Delsarte–Yudin bounds for 120 axes on ℝP⁹ with the Gaussian core exp(−2.5r²)

N = 120 undirected axes in ℝ¹⁰ act as classical particles. Two at an angle θ have the distance r = sin θ. The energy E sums exp(−2.5r²) over all 7140 pairs, and E₀ is its minimum.

Bounds are rounded outwards (lower ones down, upper ones up). Gaps come from the printed bounds.

With t = cos²θ, a pair has f(t) = exp(2.5t − 2.5). The zonal polynomials of ℝP⁹ are P₁ = (10t − 1)/9, P₂ = (56t² − 24t + 1)/33, P₃ = (1344t³ − 1120t² + 210t − 5)/429, P₄ = (8448t⁴ − 10752t³ + 4032t² − 448t + 7)/1287, … By the addition theorem, each structure factor S_k = 1 + (1/60) Σ_pairs P_k(t) is a sum of squares. For h = Σ c_k P_k,
E = 7200 c₀ − 60 h(1) + Σ_pairs (f − h) + 60 Σ_(k≥1) c_k S_k,
so E₀ ≥ 7200 c₀ − 60 h(1) if h ≤ f and c₁, c₂, … ≥ 0.

Where should h touch f? The uniform moments are ⟨t^j⟩ = 1/10, 1/40, 1/112, … If S₁ to S_m vanished, a particle's 119 partners would have Σ t^j = 120⟨t^j⟩ − 1 = 11, 2, 1/14, … up to j = m. Rule m, the Gauss or Radau quadrature for these sums, puts w partners at each root t of a polynomial. As f's derivatives are nonnegative, its Hermite interpolant there is an h ≤ f. Each has c_k ≥ 0, and proves E₀ ≥ 60 Σ w f. The last column is the rule's own 1 + Σ w P_(m+1)(t), which no real configuration can make negative. All entries are calculated from the unrounded t and w.
m | polynomial | t (w) | f(t) | lower bound | S_(m+1)
1 | 119t − 11 | 0.092 (119) | 0.1034 | 738.4 | −1.7
2 | t(11t − 2) | 0 (58.5), 2/11 (60.5) | 0.08208, 0.1293 | 757.555 | 0.92
At m = 3, 182t² + 21t − 5 has a root outside (0, 1). Rule 2 has S₄ = 1.5, S₅ = 0.58, S₆ = 1.2, S₇ = 0.93, S₈ = 1.0, and nothing negative up to k = 14, so by duality those degrees add nothing.

For an explicit h of degree 2, round the nodes to 0, 0.2, 0.2 (doubled where h is tangent). Calculated unrounded and shown to 7 decimals, f's divided differences are
order 0: 0.082085, 0.1353353, 0.1353353
order 1: 0.2662514, 0.3383382
order 2: 0.3604339
h = 0.082085 + 0.2662514t + 0.3604339t(t − 0.2)
= 0.082085 + 0.1941646t + 0.3604339t²
= 0.1105123 + 0.3137727 P₁ + 0.2123986 P₂.
Here f − h = t(t − 0.2)² f⁽³⁾(ξ)/6 ≥ 0, h(1) = 0.6366836 and E₀ ≥ 757.48.

The best of 205 numerical descents has, numerically, 120 inequivalent sites, with t from 0 to 0.313. Its verified energy gives 757.555 ≤ E₀ ≤ 758.471. Random positions average 796.95, so the correlation energy (the amount that the upper bound saves) is 38.48. Relative to the correlation energy, the gap is 52% at degree 1 and 2.4% at 2.

Of the remaining gap of 0.916, Σ (f − h) supplies 96.8% (all shares are uncertified, and from unrounded values). Here the trial's pairs are assigned to the relaxed optimum's nearest shell in t:
r | partners, relaxed | partners, trial | share of gap
0.905 | 60.5 | 51.18 | 50.8%
1.000 | 58.5 | 67.82 | 46.0%
The S_k supply 3.2%. Forbidding P_k at degree 2 adds the last column to the relative gap. A 0 means zero within the solvers' tolerance.
k | c_k | relaxed S_k | trial S_k | share of gap | loss
1 | 0.311 | 0 | 2.8×10⁻⁵ | 0.1% | 446%
2 | 0.206 | 0 | 0.0023 | 3.1% | 50%

No slack term can exceed the gap, so a ground state has S₁ ≤ 0.916/(60c₁) ≤ 0.050.